The saturation field of the spin-(½, 1) Ising–Heisenberg bond-alternating chain with single-ion anisotropy

Each cell n ∈ ℤ has spins aₙ and bₙ of lengths ½ and 1 (ħ = 1), and

H = H₀ − h Sᶻ_total, with H₀ = Σₙ [aₙ·bₙ − bᶻₙaᶻₙ₊₁ − 0.25 (bᶻₙ)²].

Bracket h_sat, the least h at which the polarized state is a ground state.

Bounds and percentage ranges are rounded outwards (lower ends down, upper ends up), sometimes with a tiny safety margin, but values after ≈ are rounded to the nearest. Excesses come from the printed numbers.

The polarized state has ⟨H₀⟩ = 1/2 − 1/2 − 0.25 × 1 = −0.25 per cell. A magnon (one spin lowered by a step) of momentum k costs an eigenvalue of h + T, where the Hermitian matrix T has

T_aa = 0, T_bb = 0.25, T_ab = 0.5√2.

At every k, det(h + T) = h² + 0.25h − 0.5. The largest root in h is the same at every k (a flat band). Below it a magnon lowers the energy, so h_sat ≥ h₁ = (−1 + √33)/8 ≈ 0.59307.

For each spin let ν = s − Sᶻ and β = S⁺/√(2s). Then, summing the quadratic form over sites, H = const + β†(h + T)β + V, with

V = Σₙ [ν(aₙ)ν(bₙ) − ν(bₙ)ν(aₙ₊₁) + (h − 0.25) ν(bₙ)(ν(bₙ) − 1)/2].

Magnons attract through ν(bₙ)ν(aₙ₊₁), so h₁ might not suffice.

N magnons that change H₀ by E prove h_sat ≥ −E/N. A site named twice is lowered twice. On Bloch sums of the magnon pairs a₁a₂, a₁b₂, b₁a₂ and b₁b₂ with momentum 0, H₀ changes by [[0, 0.5√2, 0.5√2, 0], [0.5√2, 0.25, 0, 0.5√2], [0.5√2, 0, −0.75, 0.5√2], [0, 0.5√2, 0.5√2, 0.5]], with lowest level at most −1.5640, so h_sat ≥ 0.7820, above h₁. Each row below limits the span from the first magnon to the last, in sites ordered a₁, b₁, a₂, …, which cramps the larger N.

N | greatest span | states | momentum | mean span | h_sat ≥ | above h₁?
2 | 48 | 97 | 0 | 1.6 | 0.78203 | yes
3 | 24 | 600 | 0 | 1.2 | 0.80500 | yes
4 | 12 | 644 | 0 | 5.7 | 0.81571 | yes
5 | 8 | 404 | 0 | 5.3 | 0.80376 | yes
6 | 6 | 144 | 0 | 5.1 | 0.80138 | yes

The four magnons favour b₁a₂b₃a₄ (20%), b₁a₂a₃a₄ (11%) and a₁a₂b₃a₄ (9.3%), with the rest spread over other configurations. A matrix-product state of bond dimension 8 has ⟨H₀⟩ ≤ −1.110215 and ⟨Sᶻ⟩ ≥ 0.499999 per cell, which gives h_sat ≥ (−0.25 + 1.110215)/(1.5 − 0.499999) ≥ 0.86021.

From above, H is the sum of the translates of

K = a₂·b₂ − bᶻ₁aᶻ₂ − (1/8) [(bᶻ₁)² + (bᶻ₂)²] − h[aᶻ₂ + (1/2) (bᶻ₁ + bᶻ₂)],

whose polarized state lies below all its states with 1, 2, 3 and 4 magnons beyond h ≈ 1.44300, 1.205, 0.655 and 0.400 respectively (no larger number needs more than the highest of these), so h_sat ≤ 1.44301. Longer runs of sites, and added terms that cancel between translates, give these upper bounds:

best cluster tried of each length | equal shares | best terms added | excess over 0.86021 | time
b₁a₂b₂ | 1.44301 | 0.881 | 2.4% | 0.05 s
a₁…b₂ | 1.25001 | 0.881 | 2.4% | 0.07 s
b₁…b₃ | 1.152 | 0.8638 | 0.42% | 0.1 s
b₁…a₄ | 1.50001 | 0.8632 | 0.35% | 0.2 s
b₁…b₄ | 1.051 | 0.86099 | 0.091% | 1 s

So 0.86021 ≤ h_sat ≤ 0.86099, which exceeds h₁ by 45.0 to 45.2%. The lower bound comes from the matrix-product state, and the upper from the row b₁…b₄, by separate certificates that are not printed.

With coupling g on (bᶻₙ)², and 2, 3 and 4 magnons kept within spans of only 32, 16 and 10 sites, which can understate or hide their binding:

g | h₁ | reached at | from 2 to 4 magnons | best upper bound on b₁…a₄
−0.125 | (−1 + √129)/16 ≈ 0.6474 | every k | 0.8735 (N = 4) | 0.9218
−0.375 | (−3 + √137)/16 ≈ 0.5440 | every k | 0.7984 (N = 3) | 0.8076
−0.5 | 0.5 | every k | 0.7924 (N = 3) | 0.7945
−0.75 | (−3 + √41)/8 ≈ 0.4254 | every k | 0.7820 (N = 3) | 0.7834
−1 | (−1 + √3)/2 ≈ 0.3660 | every k | 0.7731 (N = 3) | 0.7742